Ground-state bootstrap of a soft mode with two components

On the whole of ℝ², with ħ = 1, H = ½(p_x² + p_y²) + V and
  V = (x² + y²) + 0.1(x² + y²)² + 0.5x²y² − 2x.
Bound the ground energy E₀ on both sides.

Bounds, including derived ones, are rounded outwards (lower ones down, upper ones up). Widths, growth factors and percentages come from the printed numbers, and keep two significant digits.

Expanded, V = 0.1x⁴ + 0.7x²y² + 0.1y⁴ + x² + y² − 2x. The ground state is invariant under y → −y. The partial derivatives of V are
  V_x = 0.4x³ + 1.4xy² + 2x − 2
  V_y = 1.4x²y + 0.4y³ + 2y
Stationarity, ⟨[H, O]⟩ = 0, gives
  O = xp_x: ⟨p_x²⟩ = 0.4⟨x⁴⟩ + 1.4⟨x²y²⟩ + 2⟨x²⟩ − 2⟨x⟩
  O = yp_y: ⟨p_y²⟩ = 1.4⟨x²y²⟩ + 0.4⟨y⁴⟩ + 2⟨y²⟩
  O = p_x: 0.4⟨x³⟩ + 1.4⟨xy²⟩ + 2⟨x⟩ − 2 = 0
So E₀ = ⟨ε⟩, with ε = 0.3x⁴ + 2.1x²y² + 0.3y⁴ + 2x² + 2y² − 3x.

Every state has ⟨O†O⟩ ≥ 0, and the ground state also has ⟨O†[H, O]⟩ ≥ 0, as O cannot lower its energy. For O = ∂_x + W, with a polynomial W, these are ⟨P⟩ ≥ 0 and ⟨N⟩ ≥ 0, where
  P = xV_x + W² − W_x, N = ½V_xx − 2WV_x + 0.5|∇W|², and likewise in the other variables.

From below:
  O = ∂_x − 1.2 + 1.5x + 0.2x² + 0.2y²: P₁ = 0.44x⁴ + 1.48x²y² + 0.04y⁴ + 0.6x³ + 0.6xy² + 3.77x² − 0.48y² − 6x − 0.06
  O = ∂_y + 1.4y + 0.4xy: P₂ = 1.56x²y² + 0.4y⁴ + 1.12xy² + 3.96y² − 0.4x − 1.4
  ε − 0.47P₁ − 0.51P₂ − 0.02V_x = 0.0932x⁴ + 0.6088x²y² + 0.0772y⁴ − 0.29x³ − 0.8812xy² + 0.2281x² + 0.206y² − 0.016x + 0.7822
This equals 0.76 + Σ vᵀGv, where the positive pivots of G's Gaussian elimination show that it is a sum of squares:
  v = (y², x², x, 1), G = [0.0772, 0.0784, −0.1136, −0.016; 0.0784, 0.0932, −0.145, −0.0027; −0.1136, −0.145, 0.2335, −0.008; −0.016, −0.0027, −0.008, 0.0222], pivots ≈ 0.077, 0.014, 0.0017, 0.0030
  v = (xy, y), G = [0.452, −0.327; −0.327, 0.238], pivots ≈ 0.45, 0.0014
Hence E₀ ≥ 0.76.

From above:
  O = ∂_x + 1.9x: N₃ = −1.52x⁴ − 5.32x²y² − 7x² + 0.7y² + 7.6x + 2.805
  O = ∂_y + 1.9y: N₄ = −5.32x²y² − 1.52y⁴ + 0.7x² − 7y² + 2.805
  −ε − 0.29N₃ − 0.29N₄ − 0.35V_x = 0.1408x⁴ + 0.9856x²y² + 0.1408y⁴ − 0.14x³ − 0.49xy² − 0.173x² − 0.173y² + 0.096x − 0.9269
This equals −1.02 + Σ vᵀGv:
  v = (y², x², x, 1), G = [0.1408, 0.1373, −0.064, −0.11005; 0.1373, 0.1408, −0.07, −0.107; −0.064, −0.07, 0.041, 0.048; −0.11005, −0.107, 0.048, 0.0931], pivots ≈ 0.14, 0.0069, 0.0036, 0.0063
  v = (xy, y), G = [0.711, −0.181; −0.181, 0.0471], pivots ≈ 0.71, 0.0010
Hence E₀ ≤ 1.02.

Give weight 1 to x and y and weight 2 to each momentum. Both conditions, for all O up to a total weight, and stationarity, for products of two such O, form a semidefinite program in the moments. Its least and greatest ⟨H⟩ bound E₀, and its duals are checked exactly. The width between the bounds is relative to the zero-point energy, E₀ − min V ≈ 1.76.

constraints | free moments | lower | upper | width | seconds
⟨V⟩ with position moments only | 8 | −0.9259 | none | — | 0.01
weight 2, without ⟨O†[H, O]⟩ ≥ 0 | 7 | 0.773 | none | — | 0.01
weight 2 (8 operators) | 10 | 0.773 | 0.95 | 0.10 | 0.03
weight 3 (16 operators) | 20 | 0.83660 | 0.8394 | 0.0016 | 0.06
weight 4 (30 operators) | 30 | 0.8373106 | 0.837329 | 1.0×10⁻⁵ | 0.1
weight 5 (50 operators) | 48 | 0.83731209 | 0.83731211 | 1.1×10⁻⁸ | 0.6

Trial states give E₀ ≤ 0.8444 (Hartree product) and E₀ ≤ 0.83731210 (44 oscillator states a variable). The bootstrap's upper bound passes the first at weight 3.

With constraints left out at weight 3, each bound's distance from the opposite end of the best interval, [0.83731209, 0.83731210], grows by the factor in brackets:

restriction | lower | upper
⟨O†O⟩ only without momenta | 0.08 (×1100) | 0.897 (×29)
⟨O†[H, O]⟩ ≥ 0 only to weight 2, stationarity kept | 0.773 (×90) | 0.95 (×54)
⟨O†O⟩ only to weight 2 | 0.773 (×90) | 0.930 (×44)
no O of weight 3 acts on x | 0.789 (×68) | 0.922 (×41)
no O of weight 3 acts on y | 0.787 (×71) | 0.923 (×41)

The same constraints bound other means. The further columns are uncertified.

mean of | certified at weight 3 | a loose optimum at weight 2, without ⟨O†[H, O]⟩ ≥ 0 | Hartree product state
x | [0.6932, 0.6947] | 0.68 | 0.69
x² | [0.7607, 0.7629] | 0.76 | 0.75
y² | [0.2759, 0.2776] | 0.29 | 0.27
x²y² | [0.1888, 0.1927] | 0.13 | 0.21
x⁴ | [1.2402, 1.2482] | 1.21 | 1.22
p_x² | [0.8986, 0.9015] | 0.83 | 0.90

The variance of y is at least 0.275, so the dipole sum rule makes its polarizability at least 4 × 0.275² ≥ 0.302. A Gaussian with variances 0.28 and 0.27, centred at (0.69, 0), gives E₀ ≤ 0.84644, above the best upper bound by 0.52% of the zero-point energy. The harmonic approximation min V + ½Σω, with min V ≈ −0.9258 and ω ≈ 1.705, 1.748, gives 0.8007, which is provably too low.